Shooting with a truncated series for a quadratic-plus-quartic potential in two dimensions

(a) A particle in two dimensions has H = −∇² + V with V = 9r⁴ + r²/2 (ħ²/2m = 1). E₀ is its lowest energy. Enclose E₀ with a few terms of a Taylor series.
(b) E₀ is its lowest energy with angular momentum ℓ = 1. The rest is as in (a).
(c) E₀ is its lowest energy with angular momentum ℓ = 2. The rest is as in (a).

(a) The ground state has no node, so work among radial states. Here ∇²ψ = ψ″ + ψ′/r, with weight r.

Solve (H − E)Pφ = 0 by a series P = Σcₙrⁿ with c₀ = 1, and cut it off, leaving (H − E)Pφ = Rφ. If P > 0 and R ≥ 0, Barta's inequality gives E₀ ≥ E. If R ≤ 0 up to a first zero of P, then Pφ cut off there is a trial state, and E₀ ≤ E.

With E = 9/2 and φ = e^(−5r²/4), n²cₙ = (5n − 19/2)cₙ₋₂ − (23/4)cₙ₋₄ + 9cₙ₋₆. So c₂ = (1/2)/4 = 1/8, c₄ = (21/16 − 23/4)/16 = −71/256 and c₆ = (−2911/512 − 23/32 + 9)/36 = 443/6144. Stopping there,
  P = 443r⁶/6144 − 71r⁴/256 + r²/8 + 1 = (r² − 3)²(443r²/6144 + 1/9) + 407r⁴/9216 + 877r²/6144 > 0
  R = 1329r¹⁰/2048 − 71533r⁸/24576 + 60443r⁶/12288 = (1329/2048)r⁶(r² − 5/2)² + 8207r⁸/24576 + 21211r⁶/24576 ≥ 0
so E₀ ≥ 9/2 = 4.5.

With E = 21/4 and φ = e^(−3r²/2), n²cₙ = (6n − 45/4)cₙ₋₂ − (17/2)cₙ₋₄ + 9cₙ₋₆. So c₂ = (3/4)/4 = 3/16 and c₄ = (153/64 − 17/2)/16 = −391/1024. Stopping there,
  P(2) = 1 + 3/4 − 391/64 < 0
  −R = 3519r⁸/1024 − 10103r⁶/2048 + 8373r⁴/4096 = (3519/1024)r⁴(r² − 3/4)² + 227r⁶/1024 + 1821r⁴/16384 ≥ 0 up to r = 2
so E₀ ≤ 21/4 = 5.25.

So 4.50 ≤ E₀ ≤ 5.25, a gap of 15% of the zero-point energy. Numerically (uncertified) E₀ ≈ 5.033. On the same scale the lower bound misses it by 11%, and the upper by 4.3%.

(b) Writing ψ = re^(iθ)f(r) makes f a radial function in 4 dimensions, with ∇²f = f″ + 3f′/r and weight r³.

With E = 10 and φ = e^(−9r²/4), n(n + 2)cₙ = (9n − 10)cₙ₋₂ − (79/4)cₙ₋₄ + 9cₙ₋₆. So c₂ = 8/8 = 1 and c₄ = (26 − 79/4)/24 = 25/96. Stopping there,
  P = 25r⁴/96 + r² + 1 > 0
  R = 75r⁸/32 + 1481r⁶/384 + 17r⁴/24 ≥ 0
so E₀ ≥ 10.

With E = 12 and φ = e^(−9r²/4), n(n + 2)cₙ = (9n − 12)cₙ₋₂ − (79/4)cₙ₋₄ + 9cₙ₋₆. So c₂ = 6/8 = 3/4, c₄ = (18 − 79/4)/24 = −7/96 and c₆ = (−49/16 − 237/16 + 9)/48 = −71/384. Stopping there,
  P(2) = 1 + 3 − 7/6 − 71/6 < 0
  −R = 213r¹⁰/128 − 4601r⁸/1536 + 1115r⁶/384 = (213/128)r⁶(r² − 1)² + 511r⁸/1536 + 119r⁶/96 ≥ 0 up to r = 2
so E₀ ≤ 12.

So 10.00 ≤ E₀ ≤ 12.00, a gap of 17% of the height above the bottom of the well. Numerically (uncertified) E₀ ≈ 11.489. On the same scale the lower bound misses it by 13%, and the upper by 4.4%.

(c) Writing ψ = r²e^(2iθ)f(r) makes f a radial function in 6 dimensions, with ∇²f = f″ + 5f′/r and weight r⁵.

With E = 17 and φ = e^(−5r²/2), n(n + 4)cₙ = (10n − 7)cₙ₋₂ − (49/2)cₙ₋₄ + 9cₙ₋₆. So c₂ = 13/12 and c₄ = (143/4 − 49/2)/32 = 45/128. Stopping there,
  P = 45r⁴/128 + 13r²/12 + 1 > 0
  R = 405r⁸/128 + 291r⁶/256 + 419r⁴/384 ≥ 0
so E₀ ≥ 17.

With E = 39/2 and φ = e^(−5r²/2), n(n + 4)cₙ = (10n − 19/2)cₙ₋₂ − (49/2)cₙ₋₄ + 9cₙ₋₆. So c₂ = (21/2)/12 = 7/8, c₄ = (427/16 − 49/2)/32 = 35/512 and c₆ = (3535/1024 − 343/16 + 9)/60 = −3067/20480. Stopping there,
  P(2) = 1 + 7/2 + 35/32 − 3067/320 < 0
  −R = 27603r¹⁰/20480 − 175483r⁸/40960 + 178487r⁶/40960 = (27603/20480)r⁶(r² − 3/2)² + r⁶(108547/81920 − 1973r²/8192) ≥ 0 up to r = 2
so E₀ ≤ 39/2 = 19.5.

So 17.00 ≤ E₀ ≤ 19.50, a gap of 13% of the height above the bottom of the well. Numerically (uncertified) E₀ ≈ 18.936. On the same scale the lower bound misses it by 10%, and the upper by 3.0%.